Lowest level of a nonomino with free and repulsive walls

· · A · · ·
B C D E F ·
G · · · H I

In the union of these 9 unit squares, a particle has the energy ∫|∇ψ|² + ∮αψ², so that ∂ψ/∂n + αψ = 0 on the boundary. Here α = 1 along the bottom of G and the right of A; and α = 0 (free, or Neumann) on every other wall. Bound the lowest eigenvalue λ, in the continuum. Also bound s = ∫ψ² over the walls with α = 1, for the normalized ground state.

Bounds are rounded outwards (lower ones down, upper ones up). Gaps and the bounds on s come from the printed numbers.

A constant ψ gives λ ≤ (1×2)/9 = 2/9. Along a straight run of squares, the energy per unit probability is at least the lowest level of an interval with the same length and end coefficients.

direction | runs | length | α at the ends | level ≥
along x | A | 1 | 0, 1 | 0.7401
along x | BCDEF | 5 | 0, 0 | 0
along x | G | 1 | 0, 0 | 0
along x | HI | 2 | 0, 0 | 0
along y | AD, FH | 2 | 0, 0 | 0
along y | BG | 2 | 0, 1 | 0.2899
along y | C, E, I | 1 | 0, 0 | 0

No square's two runs are cheaper than C's, so slicing gives only λ ≥ 0.

From above, try a piecewise bilinear ψ with these corner values:

 ·  ·  8  4  ·  ·  ·
 6  7  8  9 16 17  ·
 5  6  9 12 16 19 20
 3  3  ·  · 19 19 20

Summed over A to I, ∫|∇ψ|² = (76 + 12 + 28 + 52 + 204 + 34 + 40 + 36 + 6)/6 = 244/3 and ∫ψ² = (1924 + 1302 + 2038 + 3274 + 6420 + 10420 + 670 + 12006 + 13692)/36 = 25873/18. The integral of ψ² is 160/3 where α = 1. So λ ≤ 2424/25873 ≤ 0.09369.

Hersch's method gives each shared edge its own number p, and adds p∫ψ² over that edge to the energy on one side and −p∫ψ² on the other, which changes nothing in total. Each square then separates into intervals with these Robin coefficients at their ends (α at walls), and λ is at least the lowest square's level. The table gives each interval's two coefficients and its ground state, with rounded constants and coordinates measured within the square, and adds up the exact levels, each rounded down.

square | x ends: ground state | y ends: ground state | level ≥
A | (0, 1): cos(0.860x) | (−0.551, 0): cosh(0.818(1−y)) | 0.7401 − 0.6687 = 0.0714
B | (0, −0.292): cosh(0.568x) | (0.457, 0): cos(0.629(1−y)) | −0.3228 + 0.3951 = 0.0723
C | (0.292, −0.168): cos(0.268x − 0.83) | (0, 0): 1 | 0.0719
D | (0.168, −0.448): cosh(0.625x + 0.28) | (0, 0.551): cos(0.681y) | −0.3909 + 0.4631 = 0.0722
E | (0.448, −0.256): sin(0.270x + 0.54) | (0, 0): 1 | 0.0726
F | (0.256, 0): cos(0.485(1−x)) | (−0.155, 0): cosh(0.404(1−y)) | 0.2355 − 0.1634 = 0.0721
G | (0, 0): 1 | (1, −0.457): sin(0.270y + 0.26) | 0.0727
H | (0, −0.074): cosh(0.275x) | (0, 0.155): cos(0.384y) | −0.0759 + 0.1473 = 0.0714
I | (0.074, 0): cos(0.269(1−x)) | (0, 0): 1 | 0.0722

Hence λ ≥ 0.0714, set by A and H. Subdividing tightens this. Each row below uses the optimal p on its grid for the lower bound, and Rayleigh–Ritz with piecewise biquadratic functions for the upper one. Graded parts grow as 1:3:5:… from both ends.

parts per side | numbers p | functions | lower | upper | gap/upper | time
1 | 8 | 57 | 0.0720 | 0.0815 | 12% | 8 ms
2 equal | 52 | 185 | 0.0758 | 0.0802 | 5.5% | 20 ms
4 graded | 248 | 657 | 0.0782 | 0.0795 | 1.6% | 30 ms
8 graded | 1072 | 2465 | 0.07899 | 0.07932 | 0.42% | 0.1 s
16 graded | 4448 | 9537 | 0.079215 | 0.079298 | 0.10% | 0.4 s

If α = 1 is changed to β, the old ground state shows that the new level is at most 0.079298 + (β − 1)s.

β | lower | upper | hence
0.5 | 0.059584 | 0.059658 | s ≤ 0.0395
0.9 | 0.07641 | 0.07655 | s ≤ 0.0289
1.1 | 0.08154 | 0.08170 | s ≥ 0.0224
1.5 | 0.08864 | 0.08885 | s ≥ 0.0186

The best biquadratic trial state has s = 0.0256, with 79.6% along the right of A and 20.4% along the bottom of G.